A donor beside a square quantum well in a magnetic field

An electron between hard walls at z = 0 and 1 has H = ½(p + A)² − 1/r, with r measured from z = −0.25 on the axis, and A = 2.5(−y, x), in effective atomic units. In the continuum, enclose E, the lowest level with L_z = −1, measured from ½π² + 2.5.

Bounds are rounded outwards (lower ones down, upper ones up), with the costs Δ rounded down, and θ and the lowest K up. Percentages come from the printed bounds, and the one after “at most” is rounded up.

With ρ the distance in the plane, 1/r ≤ 1/ρ, and dropping the diamagnetic term gives the two-dimensional level n = 3/2, E ≥ −2/9 − 5, the last term being B(L_z − 1)/2.

Subband n is sin(nπz). The next six subbands, 2, 3, 4, 5, 6 and 7, cost 3, 8, 15, 24, 35 and 48 times ½π² more than the lowest, or at least Δ = 14.8, 39.4, 74, 118, 172 and 236. Hydrogen's ground state and the diamagnetic inequality give ⟨1/r⟩ ≤ √(2⟨K⟩) for the whole kinetic energy K. The ratio of that bound to K's excess over the threshold falls as K grows. So in the higher subbands it is greatest at their lowest K, about 22.3, where it's √44.6/14.8 ≤ θ = 0.46. So 0.54Δ is left after the attraction. Let V(ρ) be the elements of 1/r from the lowest subband, with V₁ the diagonal one. Keeping that subband alone, the planar well of depth V₁ bounds E from above. Completing a square with each higher subband's remaining cost gives the deeper well W = V₁ + ΣV²/(0.54Δ), which bounds it from below. The table shows three of the V. Its W sums five, unrounded, and charges the rest of the variance to the sixth Δ.
ρ | 1/ρ | V₁ | V to 2 | V to 3 | V to 4 | variance of 1/r | W | 3/ρ − 4.807 + 3.125ρ²
0.04 | 25.0 | 1.42 | 0.37 | 0.11 | 0.066 | 0.16 | 1.44 | 70.2
0.06 | 16.7 | 1.42 | 0.37 | 0.11 | 0.065 | 0.15 | 1.44 | 45.2
0.1 | 10.0 | 1.41 | 0.36 | 0.11 | 0.062 | 0.15 | 1.42 | 25.2
0.2 | 5.00 | 1.36 | 0.32 | 0.086 | 0.048 | 0.11 | 1.37 | 10.3
0.4 | 2.50 | 1.21 | 0.23 | 0.042 | 0.024 | 0.055 | 1.22 | 3.19
0.6 | 1.67 | 1.06 | 0.15 | 0.016 | 0.012 | 0.024 | 1.06 | 1.32
0.9 | 1.11 | 0.855 | 0.082 | 0.0018 | 0.0051 | 0.0067 | 0.856 | 1.06
1 | 1.00 | 0.800 | 0.067 | 1.9e-4 | 0.0041 | 0.0045 | 0.801 | 1.32
2 | 0.500 | 0.467 | 0.014 | −0.0012 | 9.2e-4 | 1.9e-4 | 0.467 | 9.19
The last column is proved to exceed W, so E ≥ −5 + 4.807 − 3²/(2·1.5²) ≥ −2.193. The mean squared separation along z is 1·(31/48 − 0.5/π²) ≈ 0.595, so far out V₁ ≈ 1/ρ − 0.298/ρ³.

Fine staircases put V₁'s level between −0.92097 and −0.92046, so E ≤ −0.92046. All the V² add up to the variance of 1/r in the lowest subband, so W's sum can stop after a few terms, with the remainder charged to the next Δ:
terms | next Δ | lower | gap/binding | seconds
0 | 14.8 | −0.92324 | 0.30% | 0.5
1 | 39.4 | −0.92320 | 0.30% | 0.5
2 | 74 | −0.92319 | 0.30% | 0.5
3 | 118 | −0.92319 | 0.30% | 0.5
5 | 236 | −0.92319 | 0.30% | 0.5
So one subband misses at most 0.30% of the binding energy, which is taken at the upper bound. The staircases' own error is 19% of the last gap.

The one-subband state has ⟨ρ⟩ ≈ 0.821 and ⟨V₁⟩ ≈ 0.927, and ⟨V²⟩/Δ is 0.017/14.8 ≈ 0.0011 for 2, 4.1e-4/39.4 ≈ 1.0e-5 for 3, 1.6e-4/74 ≈ 2.2e-6 for 4, 1.7e-5/118 ≈ 1.4e-7 for 5 and 1.2e-5/172 ≈ 7.0e-8 for 6 (uncertified).

Scaling the whole geometry, with each E measured from its own subband:
width | θ | lower | upper | gap/binding
0.3 | 0.13 | −1.331276 | −1.330654 | 0.047%
0.6 | 0.27 | −1.13575 | −1.13472 | 0.091%
0.8 | 0.36 | −1.02146 | −1.01979 | 0.16%
1 | 0.46 | −0.92319 | −0.92046 | 0.30%
1.2 | 0.56 | −0.83975 | −0.83531 | 0.53%